Do 3pσ and 3dσ cross in NHe⁸⁺?

An electron in ℝ³ has H = −½Δ − 7/r_A − 2/r_B in atomic units, with A and B fixed R apart. In ξ = (r_A+r_B)/R and η = (r_B−r_A)/R, the level 3pσ has axial angular momentum m = 0, one node in ξ and one node in η, and 3dσ has m = 0, no node in ξ and 2 nodes in η (the names are those of the united atom). Are their energies E(R) ever equal?

Bounds are rounded outwards (lower ones down, upper ones up). The column "apart by at least" and the percentage come from the printed bounds.

3pσ starts from charge 9's 3p as −9/2 − (28/5)R². 2sσ and 3pσ never cross, so at large R they end at −49/8 (n = 2 on A) and −49/18 (n = 3 on A), 3pσ with parabolic numbers n₁ = 1, n₂ = 1. There it is about −49/18 − 2/R.
3dσ starts from charge 9's 3d as −9/2 − (4/5)R². 1sσ, 2pσ and 3dσ never cross, so at large R they end at −49/2 (n = 1 on A), −49/8 (n = 2 on A) and −49/18 (n = 3 on A), 3dσ with parabolic numbers n₁ = 0, n₂ = 2. There it is about −49/18 − 2/R − 18/(7R²).
These series put 3pσ lower at small R and 3dσ lower at large R.

With E = −2p²/R², 2r_Ar_B(H−E) is the sum of X = −∂(ξ²−1)∂ + p²(ξ²−1) − 9Rξ on ξ > 1 and Y = −∂(1−η²)∂ + p²(1−η²) − 5Rη on |η| < 1. 3pσ pairs X's second eigenvalue α with Y's second β, and 3dσ the lowest with the third. As α + β grows with p and vanishes at the level, a level is above a trial energy exactly when its α + β > 0 there. On Laguerre and Legendre series, X and Y are diagonal plus a sum of squares. Dropping the squares beyond a cut gives exact floors under α and β, and zeroing the coefficients beyond it gives ceilings.
At R = 0.4 and p = 0.615, 3pσ has α ≤ −2.55 and β ≤ 2.48, so α + β ≤ −0.07; 3dσ has α ≥ −6.17 and β ≥ 6.27, so α + β ≥ 0.1. So 3pσ < −2(0.615/0.4)² < 3dσ.
At R = 0.6 and p = 0.93, 3pσ has α ≥ −2.8 and β ≥ 2.9, so α + β ≥ 0.1; 3dσ has α ≤ −6.72 and β ≤ 6.62, so α + β ≤ −0.1. So 3dσ < −2(0.93/0.6)² < 3pσ.
Hence they cross between 0.4 and 0.6. At 0.6, cuts at N Laguerre and L Legendre terms give:
N | L | 3dσ | 3pσ | apart by at least | time
3 | 4 | [−5.21, −4.86] | [−4.71, −4.66] | 0.15 | 5 ms
3 | 6 | [−4.889, −4.887] | [−4.670, −4.669] | 0.217 | 5 ms

Bisecting [0.4, 0.6], with cuts that enclose each level to 1/30 of their difference before rounding:
R | 3pσ | 3dσ | lower | N, L (each the larger of the two levels')
0.5 | [−4.7542, −4.7541] | [−4.7528, −4.7527] | 3pσ | 4, 7
0.55 | [−4.72, −4.71] | [−4.82, −4.81] | 3dσ | 3, 6
0.52 | [−4.741, −4.739] | [−4.778, −4.777] | 3dσ | 3, 6
0.51 | [−4.748, −4.746] | [−4.765, −4.764] | 3dσ | 3, 6
0.505 | [−4.7507, −4.7505] | [−4.7590, −4.7586] | 3dσ | 4, 6
0.502 | [−4.7528, −4.7527] | [−4.7552, −4.7551] | 3dσ | 4, 7
0.501 | [−4.75345, −4.75343] | [−4.75396, −4.75395] | 3dσ | 5, 7
A crossing lies in [0.5, 0.501], a range of 0.20%. The product RE falls as R grows, by the virial theorem, so the energy there is between 0.501×(−4.7535)/0.5 ≥ −4.764 and 0.5×(−4.7541)/0.501 ≤ −4.744, using long cuts for 3pσ's floor at 0.501 and its ceiling at 0.5.

There, uncertified, 3pσ has kinetic energy 4.40, ⟨ξ⟩ = 2.51 and ⟨η⟩ = −0.23 in its eigenfunctions of X and Y, and 3dσ has 5.35, 3.05 and −0.12, so the slopes differ by 0.95/0.500 ≈ 1.9. Both have m = 0, yet the non-crossing rule fails, because α is a further conserved quantity: about −2.71 for 3pσ and −6.43 for 3dσ.

Since RE falls, on a stretch [x, y] the difference 3pσ − 3dσ is at least (y × 3pσ's floor at y − x × 3dσ's ceiling at x)/y:
on [0.96, 1.2], (0.96×5.5 − 1.2×4.1)/1.2 ≥ 0.300;
on [0.83, 0.96], (0.83×5.2 − 0.96×4.3)/0.96 ≥ 0.195;
on [0.747, 0.83], (0.747×5.13 − 0.83×4.44)/0.83 ≥ 0.177;
on [0.691, 0.747], (0.691×5.03 − 0.747×4.52)/0.747 ≥ 0.132;
on [0.651, 0.691], (0.651×4.96 − 0.691×4.58)/0.691 ≥ 0.0928;
on [0.621, 0.651], (0.621×4.92 − 0.651×4.62)/0.651 ≥ 0.0732;
on [0.6, 0.621], (0.6×4.88 − 0.621×4.65)/0.621 ≥ 0.0649.
That excludes a crossing from 0.6 to 1.2.